Quenched free energy of a disordered Blume–Capel chain

An infinite chain has spins σ = 0, ±1. A step adds a spin, with weight x^(1 + σσ′) for its bond, times u if it is ±1 or v if it is 0. Steps are independently of type A with (u, v) = (1, 2) or B with (u, v) = (2, 1), equally likely, and x = 4 throughout. Bound γ = lim ⟨ln Z⟩/N = −βf per step.

Bounds are rounded outwards (lower ones down, upper ones up), as are the least and greatest ratios below. Gaps come from the printed numbers.

The state is the last spin, ±1 or 0. From the old state (row) to the new (column), the transfer matrices are A = [17 8; 8 8] and B = [34 4; 16 4].

By Jensen, averaging Z itself bounds γ from above: (1/2)A + (1/2)B = [51 12; 24 12]/2 has the characteristic polynomial 2λ² − 63λ + 162 and top eigenvalue (63 + 9√33)/4 ≈ 28.6753, so γ ≤ 3.3561. Multiplying each type's matrix by some c > 0 only adds ⟨ln c⟩ to γ, but can improve this annealed bound (Morita). Annealing shifts the types' frequencies to 0.374 and 0.626, and c = (5, 3) counters that. It gives [187 52; 88 52]/2, with eigenvalue (239 + √36529)/4 ≈ 107.5314, and subtracting (1/2) ln 5 + (1/2) ln 3 leaves γ ≤ 3.3238. Such weights on runs of 2, 3 and 4 steps give 3.3237415, 3.3237413 and 3.3237413. From below, ln Z is convex in the entries' logarithms, so each entry may be replaced by its geometric mean: [24.0416 5.65685; 11.3137 5.65685] has eigenvalue 27.0353, and γ ≥ 3.2971.

End the product of matrices with the column e = (2, 1), which doesn't change γ. A step M after the k steps W multiplies Z by a weighted mean of the ratios of WMe's components to We's, whatever came earlier. So the mean logarithms of the least and greatest ratio bound γ.
k = 0: Ae = (42, 24): 21 to 24; Be = (72, 36): 36. So (1/2) ln 21 + (1/2) ln 36 ≤ γ ≤ (1/2) ln 24 + (1/2) ln 36, or 3.314 ≤ γ ≤ 3.381.
k = 1: AAe = (906, 528): 151/7 to 22; ABe = (1512, 864): 36; BAe = (1524, 768): 127/6 to 64/3; BBe = (2592, 1296): 36. So (1/4) ln(151/7) + (1/2) ln 36 + (1/4) ln(127/6) ≤ γ ≤ (1/4) ln 22 + (1/2) ln 36 + (1/4) ln(64/3), or 3.3227 ≤ γ ≤ 3.3296.
k = 2: AAAe = (19626, 11472): 21.662 to 239/11; AABe = (32616, 19008): 36; ABAe = (32052, 18336): 21.198 to 191/9; ABBe = (54432, 31104): 36; BAAe = (32916, 16608): 21.598 to 173/8; BABe = (54864, 27648): 36; BBAe = (54888, 27456): 21.175 to 572/27; BBBe = (93312, 46656): 36. The unrounded ratios give 3.32363 ≤ γ ≤ 3.32436.
k = 3: AAAAe = (425418, 248784): 21.676 to 21.687; AAABe = (706536, 412992): 36; AABAe = (691572, 403104): 21.203 to 21.208; AABBe = (1174176, 684288): 36; ABAAe = (692436, 396192): 21.603 to 21.608; ABABe = (1153872, 660096): 36; ABBAe = (1152744, 658752): 21.177 to 21.180; ABBBe = (1959552, 1119744): 36; BAAAe = (713172, 359904): 21.666 to 21.671; BAABe = (1184976, 597888): 36; BABAe = (1163112, 586176): 21.199 to 21.202; BABBe = (1975104, 995328): 36; BBAAe = (1185576, 593088): 21.599 to 21.602; BBABe = (1975968, 988416): 36; BBBAe = (1976016, 988032): 21.176 to 21.177; BBBBe = (3359232, 1679616): 36. The unrounded ratios give 3.323729 ≤ γ ≤ 3.323807.

Gaps are relative to the plain annealed bound's excess over the last row's midpoint, 0.0324.
k | sequences | γ ≥ | γ ≤ | gap | time
3 | 16 | 3.323729 | 3.323807 | 0.24% | <0.01 s
4 | 32 | 3.3237400 | 3.3237482 | 0.025% | <0.01 s
5 | 64 | 3.32374114 | 3.32374200 | 0.0027% | <0.01 s

The periodic chain AB = [706 100; 400 64] grows at 3.3188 per step, below γ. Long pure stretches, with eigenvalues (25 + √337)/2 and 36, give 3.3299, above γ.